Glauber dynamics of a soft Widom–Rowlinson mixture on the anisotropic honeycomb lattice

Every site of the anisotropic honeycomb lattice (each site has 2 zigzag bonds and 1 vertical bond) has a particle A or B, or none (0). A configuration's weight has a factor 0 per zigzag bond that joins A to B, 1/2 per vertical bond that joins A to B and 1/3 per particle. At rate 1 each site is redrawn given the rest. Bound the generator's least nonzero decay rate Δ, for all large periodic systems whose sides are multiples of 6 cells.

All bounds and ranges are rounded outwards (lower limits down, upper ones up). The percentage width comes from the printed bounds.

Dobrushin's bound. A one-site difference between two coupled copies heals at rate 1. It spreads to a neighbour no faster than its influence, the total variation by which it changes that neighbour's law. So Δ ≥ 1 − Σ influence. Throughout, outside neighbours are treated as independent, even if shared or adjacent, which only adds cases. A site's law, as one neighbour (the partner) changes, with one row for each value of its odds, up to symmetry:
other neighbours | odds A:0:B without the partner | odds if the partner is A, 0, B | influence
zigzag bond:
zigzag 0, vertical 0 | 1:3:1 | 1:3:0, 1:3:1, 0:3:1 | 1/4
zigzag 0, vertical A | 2:6:1 | 1:3:0, 2:6:1, 0:6:1 | 1/4
zigzag A, vertical B | 1:6:0 | 1:6:0, 1:6:0, 0:1:0 | 1/7
zigzag A, vertical A | 1:3:0 | 1:3:0, 1:3:0, 0:1:0 | 1/4
vertical bond:
zigzag AB | 0:1:0 | 0:1:0, 0:1:0, 0:1:0 | 0
zigzag 00 | 1:3:1 | 2:6:1, 1:3:1, 1:6:2 | 1/9
zigzag AA | 1:3:0 | 1:3:0, 1:3:0, 1:6:0 | 3/28
Here 1 − (2·1/4 + 1·1/9) gives Δ ≥ 7/18.

Pairs. Minus the generator is a sum H of projectors hₓ = 1 − (conditional average over site x), which commute unless adjacent, so H² ≥ H + Σ{h,h′} over bonds. Also {h,h′} ≥ −c(h + h′), with c the two sites' maximal correlation given the rest. The largest distinct values:
bond | their odds without each other | joint weights | c²
zigzag | 1:3:0, 0:3:1 | [[0,1,0], [0,3,1], [0,0,0]] | 1²/(1·4·4·1) = 1/16
vertical | 1:3:1, 1:3:1 | [[2,6,1], [6,18,6], [1,6,2]] | 1/81
So the largest c on each bond equals the largest influence, and this gains nothing on Dobrushin.

Clusters. A semidefinite program shares the products in H² among the bonds and the connected sets of k sites, so that each set's Σb{h,h′} + Σah is ≥ 0 for every boundary. Then Δ ≥ 1 − Σa, summed over the sets that contain a site.
k | shapes | boundary cases | Δ ≥ (each a constant) | Δ ≥ (each a depends on the neighbours) | unknowns in the latter | seconds
2 | 2 | 37 | 0.388 | 0.417 | 26 | 0.04
3 | 2 | 205 | 0.449 | 0.478 | 110 | 0.6
Without the positive products of non-neighbours, k = 3 gives 0.434.

Upper bound. Δ ≤ ⟨H²⟩/⟨H⟩ for any test function. Take Σεₓuₓ, with u = 1, 0, −1 on A, 0, B and ε of one sign. With dₓ = hₓuₓ, the ratio is 1 + 2Σ_bonds Re(ε*ε′)⟨dd′⟩/Σ_sites |ε|²⟨d²⟩. Each average lies between its extremes over all boundary conditions of a surrounding patch:
patch | ⟨d²⟩ | ⟨dd′⟩ zigzag | ⟨dd′⟩ vertical | Δ ≤
6 sites (0.01 s) | 0.249 to 0.32 | −0.072 to −0.0465 | −0.0325 to −0.0182 | 0.653
10 sites (0.06 s) | 0.253 to 0.275 | −0.0607 to −0.0479 | −0.0251 to −0.019 | 0.583
12 sites (0.3 s) | 0.259 to 0.274 | −0.0568 to −0.0486 | −0.0226 to −0.0194 | 0.575
Per cell, the last is 1 + (−4·0.0486 − 2·0.0194)/(2·0.274). So 0.478 ≤ Δ ≤ 0.575, a width of 17% of the upper bound.